Entropy of multiple bonds with restricted valence on the square lattice

Each edge of the infinite square lattice has a bond order from 0 to 2, and the four orders at a vertex must sum to 2 or 3. All such assignments have weight 1. Bound κ = lim Z^(1/N), where Z sums these weights on a rectangle of N vertices, with the outgoing edges free. The entropy per vertex is ln κ.

Bounds are rounded outwards (lower ones down, upper ones up), and the gaps between them come from the printed numbers.

Let λₙ and μₙ be the growth factors of Z per row on an open strip and on a cylinder, with rows of n vertices. Building Z column by column instead uses a matrix S that is symmetric, because the weights are mirror symmetric. Rayleigh's principle for S, with half of a strip as trial vector, gives κ^(n−m) ≥ λₙ/λₘ for even m < n, and tr Sⁿ gives κⁿ ≤ μₙ for even n (Calkin–Wilf).

Each growth factor is the top eigenvalue of a transfer matrix T, in which a row stands for the n edges that lead to the next. Rows equivalent under spatial symmetry form one class. Entry (i, j) sums the weights of all rows of class j that can follow one of class i. Rows that are forbidden, or that nothing can follow, are left out.

With no vertices a row is one free edge, so λ₀ = 3.
Strip of 1, on 0, 1, 2: T = [5 5 3; 5 3 1; 3 1 0] has the characteristic factor x³ − 8x² − 20x + 2, so λ₁ ≈ 9.9833.
Strip of 2, on 00, 01, 02, 11, 12, 22: T = [9 16 8 9 12 5; 8 13 7 6 7 2; 4 7 5 2 2 0; 9 12 4 5 4 1; 6 7 2 2 1 0; 5 4 0 1 0 0] maps (49, 38, 18, 34, 19, 12) to (1787, 1373, 658, 1227, 683, 431), so 431/12 ≤ λ₂ ≤ 658/18. Numerically, λ₂ ≈ 36.242.
Cylinder of 2, joined both ways round, on 00, 01, 02, 11, 12, 22: T = [5 6 0 5 4 3; 3 5 2 2 3 1; 0 2 3 0 1 0; 5 4 0 3 2 1; 2 3 1 1 1 0; 3 2 0 1 0 0] maps (15, 9, 2, 11, 5, 5) to (219, 136, 29, 159, 75, 74), so 159/11 ≤ μ₂ ≤ 136/9. Numerically, μ₂ ≈ 14.757.
Strip of 3, on 000, 001, 002, 010, 011, 012, 020, 021, 022, 101, 102, 111, 112, 121, 122, 202, 212, 222: T = [16 30 16 12 30 22 5 16 14 12 10 16 20 12 20 1 5 8; 15 20 7 15 27 14 8 19 13 5 2 10 8 10 12 0 1 3; 8 7 1 11 14 5 7 13 8 1 0 3 1 4 3 0 0 0; 12 30 22 5 16 14 1 4 4 16 20 12 20 4 8 5 8 4; 15 27 14 8 19 13 2 6 5 10 8 10 12 4 6 1 3 2; 11 14 5 7 13 8 2 5 4 3 1 4 3 2 2 0 0 0; 5 16 14 1 4 4 0 0 0 12 20 4 8 0 0 8 4 0; 8 19 13 2 6 5 0 0 0 10 12 4 6 0 0 3 2 0; 7 13 8 2 5 4 0 0 0 4 3 2 2 0 0 0 0 0; 12 10 2 16 20 6 12 20 8 1 0 5 2 8 6 0 0 1; 5 2 0 10 8 1 10 12 3 0 0 1 0 3 1 0 0 0; 16 20 6 12 20 8 4 8 4 5 2 8 6 4 4 0 1 1; 10 8 1 10 12 3 4 6 2 1 0 3 1 2 1 0 0 0; 12 20 8 4 8 4 0 0 0 8 6 4 4 0 0 1 1 0; 10 12 3 4 6 2 0 0 0 3 1 2 1 0 0 0 0 0; 1 0 0 5 2 0 8 6 0 0 0 0 0 1 0 0 0 0; 5 2 0 8 6 0 4 4 0 0 0 1 0 1 0 0 0 0; 8 6 0 4 4 0 0 0 0 1 0 1 0 0 0 0 0 0] maps (33, 25, 12, 25, 23, 13, 11, 12, 8, 18, 8, 20, 10, 13, 8, 3, 5, 5) to (4305, 3309, 1574, 3255, 2970, 1679, 1482, 1583, 1025, 2339, 1007, 2556, 1361, 1648, 1042, 377, 678, 644), so 377/3 ≤ λ₃ ≤ 1361/10. Numerically, λ₃ ≈ 130.47.
Cylinder of 3, on 000, 001, 002, 011, 012, 022, 111, 112, 122, 222: T = [4 12 9 12 18 3 4 12 9 4; 4 11 7 10 12 3 4 8 6 2; 3 7 2 6 6 4 2 2 2 0; 4 10 6 9 10 2 3 6 4 1; 3 6 3 5 6 2 1 2 1 0; 1 3 4 2 4 0 0 1 0 0; 4 12 6 9 6 0 4 6 3 1; 4 8 2 6 4 1 2 2 1 0; 3 6 2 4 2 0 1 1 0 0; 4 6 0 3 0 0 1 0 0 0] maps (58, 47, 25, 40, 22, 11, 40, 25, 17, 15) to (2603, 2113, 1133, 1807, 992, 492, 1814, 1144, 775, 674), so 492/11 ≤ μ₃ ≤ 1144/25. Numerically, μ₃ ≈ 45.140.

Each eigenvalue lies between a Rayleigh quotient and the largest ratio (Tv)ᵢ/vᵢ of a positive vector (Collatz–Wielandt), and what follows uses those enclosures unrounded, or the exact values. The table skips some odd n, takes the best m, and gives the least gap so far in ln κ over the entropy, Δ ≈ 1.28 per vertex.
n | m | κ ≥ | κ ≤ | gap/Δ | time
1 | 0 | 3.3277 | – | – | <0.01 s
2 | 0 | 3.4757 | 3.8415 | 7.8% | <0.01 s
3 | 2 | 3.6000 | – | 5.1% | <0.01 s
4 | 2 | 3.6060 | 3.6311 | 0.54% | <0.01 s
5 | 4 | 3.6113 | – | 0.43% | <0.01 s
6 | 4 | 3.6115 | 3.6149 | 0.074% | 0.01 s
8 | 6 | 3.61189 | 3.61251 | 0.013% | 0.1 s
10 | 8 | 3.61192 | 3.61206 | 0.0030% | 0.9 s
12 | 10 | 3.611921 | 3.611953 | 0.00069% | 12 s

Parity matters here: λ₂/λ₁ = 3.630 exceeds κ and μ₃^(1/3) = 3.561 is below κ. The trial vector may also weight the states 0, 1, 2 along each side of the strip: (6, 5, 3) lifts √(λ₂/λ₀) from 3.4757 to 3.5879, and (3, 4, 1) lifts √(λ₄/λ₂) from 3.60601 to 3.61155.

Altogether 1.2842397 ≤ ln κ ≤ 1.2842487. With activities exp(∓0.01/2) for state 2, μ₁₂ gives κ ≤ 3.607504 and κ ≤ 3.616420. By convexity, with κ ≥ 3.611921, its share ρ of the edges obeys 0.1223 ≤ ρ ≤ 0.1245.